The monomer–dimer gas on the maple-leaf lattice with two types of bond

The infinite maple-leaf lattice has sites A to F in each cell (r₁,r₂). With a bare letter meaning cell 0, the bonds of type 1 are the translates of A–B, A–C, A–D, A–E(0,−1), B–C, B–D(−1,0), B–F(0,−1), C–E(−1,0), C–F, D–E, D–F and E–F; those of type 2 are the translates of A–F(0,−1), B–E(−1,0) and C–D. Dimers cover bonds, no two sharing a site, with activity 2z on type 1 and z on type 2, where z = 1. Bound the pressure p = lim (ln Z)/N per site.

Bounds are rounded outwards (lower ones down, upper ones up). Gaps and percentages come from the printed numbers.

By Heilmann–Lieb the matching polynomial's roots are real, with squares x ≤ 4×8 = 32, as a path continues along bonds of total weight at most 8. So p is the mean of g(x) = ½ ln(1 + x), whose derivatives alternate in sign. By Godsil, ⟨xᵏ⟩ counts closed walks of length 2k on the tree of self-avoiding paths, each outward step weighted by its activity over z.

From any site, the paths of 1, 2, … steps weigh 9, 64, 416, 2616, 16296, and the closed walks of 2, 4, … steps 9, 9² + 4×2×7 + 8 = 145, 9³ + 2×9×64 + 4×2×7² + 8² + 416 = 2753, then 56449 and 1210169.
With eight rings of 3 bonds per cell, of total weight 40, the mean first departs from that on the tree of all non-reversing paths at k = 3: 2793 − 6×40/6 = 2753.

For k = 0, 1, …, the moments mₖ = ⟨xᵏ⟩ begin 1, 9, 145, 2753, 56449, 1210169, 26709841, 601761393. The means of (32 − x)xᵏ begin 23, 143, 1887, 31647, 596199, 12015567.

A Gauss, Radau or Lobatto rule replaces the spectrum by a few weighted nodes with the same moments up to order K, fixing none, one or both ends of x's range as nodes. The others are the roots of a polynomial that is orthogonal under the weight which vanishes at those ends. The rule integrates a Hermite interpolant of g, whose remainder has one sign, so rules with a node at 0 give lower bounds and the others upper bounds.
K = 1: Lobatto gives (23/32) g(0) + (9/32) g(32), so p ≥ 0.491.
   Gauss gives g(9), so p ≤ 1.152.
K = 2: Radau gives (64/145) g(0) + (81/145) g(145/9), so p ≥ 0.793.
   Radau gives (529/593) g(143/23) + (64/593) g(32) ≈ 0.882 + 0.189, so p ≤ 1.071.
K = 3: Lobatto gives 0.3801 g(0) + 0.5763 g(1887/143) + 0.04360 g(32) ≈ 0 + 0.764 + 0.076, so p ≥ 0.840.
   Gauss, from the roots of 8x² − 181x + 469, gives 0.6388 g(2.985) + 0.3612 g(19.64) ≈ 0.442 + 0.547, so p ≤ 0.989.
K = 4: Radau, from the roots of 469x² − 13607x + 75762, gives 0.2812 g(0) + 0.461457 g(7.51382) + 0.2573 g(21.50) ≈ 0 + 0.4941 + 0.4006, so p ≥ 0.894.
   Radau, from the roots of 2869x² − 57255x + 120594, gives 0.5810 g(2.393) + 0.4016 g(17.56) + 0.01737 g(32) ≈ 0.355 + 0.587 + 0.030, so p ≤ 0.972.
K = 5: Lobatto, from the roots of 40198x² − 1064107x + 5145621, gives 0.25529 g(0) + 0.44065 g(6.367) + 0.29723 g(20.10) + 0.0068333 g(32) ≈ 0 + 0.440 + 0.453 + 0.012, so p ≥ 0.905.
   Gauss, from the roots of 2663x³ − 94405x² + 818061x − 1005063, gives 0.4602 g(1.467) + 0.34544 g(11.39) + 0.19432 g(22.59) ≈ 0.208 + 0.435 + 0.307, so p ≤ 0.950.
K = 6: Radau, from the roots of 335021x³ − 14034791x² + 165529055x − 475059309, gives 0.20635 g(0) + 0.37120 g(4.240) + 0.27017 g(14.36) + 0.15228 g(23.30) ≈ 0 + 0.307 + 0.369 + 0.243, so p ≥ 0.919.
   Radau, from the roots of 5254451x³ − 173071929x² + 1350685377x − 1428212595, gives 0.4272 g(1.250) + 0.3413 g(10.05) + 0.2288 g(21.64) + 0.002668 g(32) ≈ 0.173 + 0.410 + 0.357 + 0.005, so p ≤ 0.945.

Gaps are relative to the last row's midpoint, p ≈ 0.931, and some odd K are skipped.
K | p ≥ | p ≤ | gap/p
6 | 0.919 | 0.945 | 2.8%
7 | 0.922 | 0.938 | 1.7%
8 | 0.9268 | 0.9359 | 0.98%
10 | 0.9293 | 0.9328 | 0.38%
12 | 0.9303 | 0.9317 | 0.15%
These rules and 12 exact moments took 0.6 s. The Mayer series begins 9/2 − 145/4 + 2753/6 − 56449/8 ≈ −6629, with growing terms. Over a range of z, K = 8 gives:
z | p ≥ | p ≤
1/4 | 0.48677 | 0.48707
1/2 | 0.6908 | 0.6931
1 | 0.9268 | 0.9359
2 | 1.185 | 1.212
4 | 1.458 | 1.513
10 | 1.830 | 1.940

The covered share of the sites is ρ = ⟨zx/(1 + zx)⟩. Its derivatives in x alternate too, and the rules without the top node are Padé approximants. These are the first few.
ρ ≤ 9z/(1 + 9z) = 0.9000
ρ ≥ 81z/(9 + 145z) ≥ 0.5259
ρ ≤ (72z + 469z²)/(8 + 181z + 469z²) ≤ 0.8222
ρ ≥ (4221z + 54458z²)/(469 + 13607z + 75762z²) ≥ 0.6531
ρ ≤ (23967z + 463510z² + 1005063z³)/(2663 + 94405z + 818061z² + 1005063z³) ≤ 0.7773
K = 12 gives 0.7299 ≤ ρ ≤ 0.7366. The Bethe approximation, which ignores rings, gives p ≈ 0.9352, and that lies 0.38% of p above the upper bound.